Handy–Bessis bounds for the double well x¹² − 0.25x¹⁰ − 2x⁶

A particle on the whole line has H = ½p² + V, with V = x¹² − 0.25x¹⁰ − 2x⁶ and ħ = m = 1. V has local minima of −1.30 at x ≈ ±1.04; a local maximum of 0 at x = 0. Bound the lowest level, E₀.

Bounds, including derived ones, are rounded outwards (lower ones down, upper ones up). Widths come from the printed numbers.

The lowest state has no node, so μₜ = ∫xᵗψ dx are the moments of a positive measure. For a test function h, (H − E)h = R with
  R = −0.5h″ + (x¹² − 0.25x¹⁰ − 2x⁶ − E)h.
At E = E₀, ∫Rψ dx = 0. Taking h = xᵗ for even t gives
  μₜ₊₁₂ − 0.25μₜ₊₁₀ − 2μₜ₊₆ − Eμₜ − 0.5t(t − 1)μₜ₋₂ = 0
With μ₀ = 1, in terms of E, μ₂, μ₄, μ₆, μ₈ and μ₁₀,
  μ₁₂ = E + 2μ₆ + 0.25μ₁₀
  μ₁₄ = (16 + 4E + 16Eμ₂ + 8μ₆ + 32μ₈ + μ₁₀)/16
  μ₁₆ = (16 + 4E + 384μ₂ + 16Eμ₂ + 64Eμ₄ + 8μ₆ + 32μ₈ + 129μ₁₀)/64
  μ₁₈ = (16 + 516E + 384μ₂ + 16Eμ₂ + 3840μ₄ + 64Eμ₄ + 1032μ₆ + 256Eμ₆ + 32μ₈ + 257μ₁₀)/256
  μ₂₀ = (2064 + 1028E + 384μ₂ + 2064Eμ₂ + 3840μ₄ + 64Eμ₄ + 30728μ₆ + 256Eμ₆ + 4128μ₈ + 1024Eμ₈ + 385μ₁₀)/1024

Their Hankel matrix must be positive. For instance,
  μ₈μ₁₂ − μ₁₀² = Eμ₈ − μ₁₀² + 0.25μ₁₀μ₈ + 2μ₆μ₈ ≥ 0
  μ₁₀μ₁₄ − μ₁₂² = −E² + μ₁₀ − 0.25Eμ₁₀ − 4Eμ₆ + Eμ₁₀μ₂ − 0.5μ₁₀μ₆ + 2μ₁₀μ₈ − 4μ₆² ≥ 0
Where that fails, some h has R > 0, which the integral above forbids at E₀. At E = −0.2,
  h = x⁶ − 5x⁴ + 2x² + 13
  h″ = 30x⁴ − 60x² + 4
  R = x¹⁸ − 5.25x¹⁶ + 3.25x¹⁴ + 10.5x¹² + 6.75x¹⁰ − 4x⁸ − 25.8x⁶ − 16x⁴ + 30.4x² + 0.6
R is positive, with minimum 0.60 at x = 0. As h > 0 too, the local energy E + R/h exceeds E, and E₀ > −0.2 (Barta).
At E = 1,
  h = x⁶ − 20x⁴ + 130x² − 150
  h″ = 30x⁴ − 240x² + 260
  R = x¹⁸ − 20.25x¹⁶ + 135x¹⁴ − 184.5x¹² + 77.5x¹⁰ − 260x⁸ + 299x⁶ + 5x⁴ − 10x² + 20
R is positive, with minimum 9.9 at x ≈ ±1.19. Here h changes sign at x ≈ ±1.21. Kept only where h < 0, so that hR < 0, the test function is a trial state of energy below E, so E₀ < 1.
The table has the best bounds found as more moments are used, each with an exactly checked h. Diagonalization guides the search for E. The interval's width is relative to the first excitation energy, E₁ − E₀ ≈ 1.61.

moments up to | largest parity block | E₀ | width | seconds
x¹² | 4 | ≥ −1.31 | — | 0.03
x¹⁴ | 4 | ≥ −1.31 | — | 0.03
x¹⁶ | 5 | ≥ −1.08 | — | 0.03
x²⁰ | 6 | [0.35, 0.72] | 0.23 | 0.04
x²⁴ | 7 | [0.35, 0.488] | 0.086 | 0.06
x²⁸ | 8 | [0.455, 0.488] | 0.020 | 0.07
x³² | 9 | [0.455, 0.4635] | 0.0053 | 0.09
x⁴⁰ | 11 | [0.46153, 0.46189] | 2.2×10⁻⁴ | 0.1

Any positive factor may multiply both the measure and the test function, which changes the recursion. With moments up to x²⁴, and factors scaled to the diagonalized state's size:

factor | E₀ | width
exp(−0.3x²) | [0.37, 0.498] | 0.080
exp(−x²) | [0.413, 0.56] | 0.091
exp(−2x²) | [0.39, 0.58] | 0.12
exp(−0.3x⁴) | [0.437, 0.507] | 0.043
exp(−0.6x⁴) | [0.447, 0.501] | 0.034
exp(−1.6x⁴) | [0.443, 0.58] | 0.085

With the factor exp(−0.6x⁴),
  R = −0.5h″ + 2.4x³h′ + (x¹² − 0.25x¹⁰ − 4.88x⁶ + 3.6x² − E)h
  μₜ₊₁₂ − 0.25μₜ₊₁₀ − 4.88μₜ₊₆ + 1.2(2t + 3)μₜ₊₂ − Eμₜ − 0.5t(t − 1)μₜ₋₂ = 0
At E = 0.1,
  h = x⁴ − 0.3x² + 2
  h′ = 4x³ − 0.6x
  h″ = 12x² − 0.6
  R = x¹⁶ − 0.55x¹⁴ + 2.075x¹² − 5.38x¹⁰ + 1.464x⁸ + 3.44x⁶ − 2.62x⁴ + 1.23x² + 0.1
R is positive, with minimum 0.10 at x = 0. Also h > 0, so E₀ > 0.1.
At E = 0.53,
  h = x⁸ + 4x⁶ − 15x⁴ + 13x² − 25.5
  h′ = 8x⁷ + 24x⁵ − 60x³ + 26x
  h″ = 56x⁶ + 120x⁴ − 180x² + 26
  R = x²⁰ + 3.75x¹⁸ − 16x¹⁶ + 11.87x¹⁴ − 48.27x¹² + 102.375x¹⁰ + 8.03x⁸ − 103.68x⁶ + 57.15x⁴ − 8.69x² + 0.515
R is positive, with minimum 0.11 at x ≈ ±0.325. Here h changes sign at x ≈ ±1.51, so E₀ < 0.53.

moments up to | E₀ with this factor | width | seconds
x¹² | ≥ −2.23 | — | 0.03
x¹⁴ | [−0.38, 1.25] | 1.0 | 0.04
x¹⁶ | [0.21, 1.25] | 0.65 | 0.03
x²⁰ | [0.31, 0.508] | 0.12 | 0.05
x²⁴ | [0.447, 0.501] | 0.034 | 0.06
x²⁸ | [0.4576, 0.468] | 0.0065 | 0.05
x³² | [0.4602, 0.4625] | 0.0014 | 0.06
x⁴⁰ | [0.46170, 0.461787] | 5.4×10⁻⁵ | 0.1

Perturbation theory about the oscillator 8x², whose lowest state is exp(−2x²), multiplies that state by 1 + h₁ + h₂ + …, with
  h₁ = (4034985x² + 137100x⁴ + 146240x⁶ − 155520x⁸ − 110592x¹⁰ − 81920x¹²)/3932160
Its partial sums, of the terms as rounded, compare with the best bounds on E₀ as follows.

order | energy term | sum | (sum − nearer bound)/(E₁ − E₀)
0 and 1 | ≈ 0.974 | 0.974 | 0.32
2 | ≈ −0.357 | 0.617 | 0.096
3 | ≈ 8.421 | 9.038 | 5.3
4 | ≈ −3358.152 | −3349.114 | −2100

Let E* be the lowest level for odd states. With test functions x exp(−0.6x⁴) h,
  R = −0.5h″ + (2.4x³ − x⁻¹)h′ + (x¹² − 0.25x¹⁰ − 4.88x⁶ + 6x² − E)h
  μₜ₊₁₂ − 0.25μₜ₊₁₀ − 4.88μₜ₊₆ + 1.2(2t + 5)μₜ₊₂ − Eμₜ − 0.5t(t + 1)μₜ₋₂ = 0
  μ₁₂ = E − 6μ₂ + 4.88μ₆ + 0.25μ₁₀
  μ₁₄ = (1200 + 100E − 600μ₂ + 400Eμ₂ − 4320μ₄ + 488μ₆ + 1952μ₈ + 25μ₁₀)/400
  μ₁₆ = (1200 + 100E + 15400μ₂ + 400Eμ₂ − 4320μ₄ + 1600Eμ₄ − 24472μ₆ + 1952μ₈ + 7833μ₁₀)/1600
At E = 1.7,
  h = x⁸ − 8x⁶ + 20x⁴ − 17x² + 26
  h′ = 8x⁷ − 48x⁵ + 80x³ − 34x
  h″ = 56x⁶ − 240x⁴ + 240x² − 34
  R = x²⁰ − 8.25x¹⁸ + 22x¹⁶ − 26.88x¹⁴ + 69.29x¹² − 78.9x¹⁰ − 81.94x⁸ + 162.72x⁶ − 49.6x⁴ − 15.1x² + 6.8
R is positive, with minimum 0.34 at x ≈ ±1.06. Also h > 0, so E* > 1.7.
At E = 2.2,
  h = x⁶ − 2.66x⁴ + 2.8x² − 3.96
  h′ = 6x⁵ − 10.64x³ + 5.6x
  h″ = 30x⁴ − 31.92x² + 5.6
  R = x¹⁸ − 2.91x¹⁶ + 3.465x¹⁴ − 9.54x¹² + 13.9708x¹⁰ + 6.736x⁸ − 24.3712x⁶ + 15.092x⁴ − 3.32x² + 0.312
R is positive, with minimum 0.022 at x ≈ ±0.852. Here h changes sign at x ≈ ±1.48, so E* < 2.2.
Moments up to x⁴⁰ put E* in [2.06721, 2.067371], and E* − E₀ in [1.605423, 1.605671].